A vacancy with 18 nuclei, in a field

An electron spin 1/2 has H = 600 Sᶻ + Σ A S·I (model values, MHz) with 6 × ¹⁴N (I = 1, A = 40), 6 × ¹⁴N (I = 1, A = 8), 3 × ¹⁴N (I = 1, A = 6) and 3 × ¹¹B (I = 3/2, A = 4). Bound the lowest energy E at M = Sᶻ + Σ Iᶻ = −12, 0 and 10.

Bounds are rounded outwards (lower ones down, upper ones up), and the pieces' minima and the coefficients in Hψ/ψ are rounded down. Gains and percentages come from the printed bounds.

A star of bonds has no sign problem, so by Perron–Frobenius each group's total spin K is maximal in the lowest state, K = (6, 6, 3, 9/2). Give each a piece A S·K + βSᶻ − μm, with m = Sᶻ + Kᶻ. These sum to H − μM if Σβ = 600 + 3μ, and then E ≥ μM + the sum of their minima. Their lower Breit–Rabi levels are −A/4 − μm − ½√(A²(K+½)² + 2Aβm + β²), or AK/2 ± β/2 − μm in the stretched states m = ±(K+½). With μ = 0, β = (424, 83, 53, 40) gives E ≥ −339.370 − 66.995 − 36.286 − 29.636 = −472.287 at every M.

Barta's bound is E ≥ min Hψ/ψ for any ψ > 0, with the off-diagonal elements made negative. View a group as 2K qubits with n up, and take ψ = Π zⁿ. To the diagonal energy, flip-flops add −Σ|A|z(2K − n)/2 with the electron up, and −Σ|A|n/(2z) with it down.

M = −12. The basis state Sᶻ = −1/2, Kᶻ = (2, −6, −3, −9/2) gives E ≤ −(600 + 40×2 − 8×6 − 6×3 − 4×9/2)/2 = −298. With μ = −16.7 the minima are:
  A = 40, β = 494.5, at m = 1/2: −10 + 8.35 − ½√(260² + 19780 + 494.5²) ≥ −289.709
  A = 8, β = 46.4, at m = −11/2: −2 − 91.85 − ½√(52² − 4083.2 + 46.4²) ≥ −107.759
  A = 6, β = 5.2, at m = −5/2: −1.5 − 41.75 − ½√(21² − 156 + 5.2²) ≥ −52.083
  A = 4, β = 3.8, at m = −5 (stretched): 9 − 1.9 − 83.5 ≥ −76.400
So E ≥ −289.709 − 107.759 − 52.083 − 76.400 + 200.4 = −325.551. With z = (2.14, 0.158, 0.114, 0.0732), Hψ/ψ is at least:
  electron up, Σn = 7: −386.554 + 62.8n₁ + 4.632n₂ + 3.342n₃ + 2.146n₄, least at (0, 0, 0, 7): −371.532
  electron down, Σn = 8: −138 − 29.346n₁ − 29.317n₂ − 29.316n₃ − 29.323n₄, least at (8, 0, 0, 0): −372.768
So E ≥ −372.768 by Barta. Diagonalizing 280 states certifies [−325.412, −325.411], with ⟨Kᶻ⟩ ≈ (1.89, −5.95, −2.99, −4.49).

M = 0. The basis state Sᶻ = −1/2, Kᶻ = (6, 2, −3, −9/2) gives E ≤ −(600 + 40×6 + 8×2 − 6×3 − 4×9/2)/2 = −410. With μ = −3.9 the minima are:
  A = 40, β = 292, at m = 11/2: −10 + 21.45 − ½√(260² + 128480 + 292²) ≥ −253.760
  A = 8, β = 194, at m = −1/2: −2 − 1.95 − ½√(52² − 1552 + 194²) ≥ −102.424
  A = 6, β = 69.3, at m = −5/2: −1.5 − 9.75 − ½√(21² − 2079 + 69.3²) ≥ −39.377
  A = 4, β = 33, at m = −4: −1 − 15.6 − ½√(20² − 1056 + 33²) ≥ −27.005
So E ≥ −253.760 − 102.424 − 39.377 − 27.005 = −422.566. With z = (2.6, 2.6, 1.2, 1), Hψ/ψ is at least:
  electron up, Σn = 19: −650.4 + 72n₁ + 14.4n₂ + 6.6n₃ + 4n₄, least at (0, 4, 6, 9): −517.2
  electron down, Σn = 20: −138 − 27.693n₁ − 5.539n₂ − 5.5n₃ − 4n₄, least at (12, 8, 0, 0): −514.628
So E ≥ −517.2 by Barta. Diagonalizing 1414 states certifies [−417.365, −417.364], with ⟨Kᶻ⟩ ≈ (5.94, 1.84, −2.82, −4.47).

M = 10. The basis state Sᶻ = −1/2, Kᶻ = (6, 6, 3, −9/2) gives E ≤ −(600 + 40×6 + 8×6 + 6×3 − 4×9/2)/2 = −444. With μ = −2.5 the minima are:
  A = 40, β = 380, at m = 11/2: −10 + 13.75 − ½√(260² + 167200 + 380²) ≥ −304.147
  A = 8, β = 75, at m = 11/2: −2 + 13.75 − ½√(52² + 6600 + 75²) ≥ −49.343
  A = 6, β = 69, at m = 5/2: −1.5 + 6.25 − ½√(21² + 2070 + 69²) ≥ −37.889
  A = 4, β = 68.5, at m = −4: −1 − 10 − ½√(20² − 2192 + 68.5²) ≥ −37.927
So E ≥ −304.147 − 49.343 − 37.889 − 37.927 − 25 = −454.306. With z = (3.85, 23.3, 31.4, 1.83), Hψ/ψ is at least:
  electron up, Σn = 29: −2502.54 + 97n₁ + 97.2n₂ + 97.2n₃ + 5.66n₄, least at (12, 8, 0, 9): −510
  electron down, Σn = 30: −138 − 25.195n₁ − 4.172n₂ − 3.096n₃ − 3.093n₄, least at (12, 12, 6, 0): −508.98
So E ≥ −510 by Barta. Diagonalizing 475 states certifies [−449.8060, −449.8059], with ⟨Kᶻ⟩ ≈ (5.99, 5.99, 2.99, −4.48).

Each bound's distance from the upper end of E's enclosure, relative to that end's gain below the basis state. The last two bounds optimize a log ψ that is quadratic in the n's:
M | gain | pieces | Barta | quadratic, lower | quadratic, upper
−12 | 27.411 | 0.51% | 173% | −325.414 (0.011%) | −325.411 (<0.01%)
0 | 7.364 | 71% | 1356% | −422.73 (73%) | −417.325 (0.53%)
10 | 5.8059 | 78% | 1037% | −452.88 (53%) | −449.8050 (0.016%)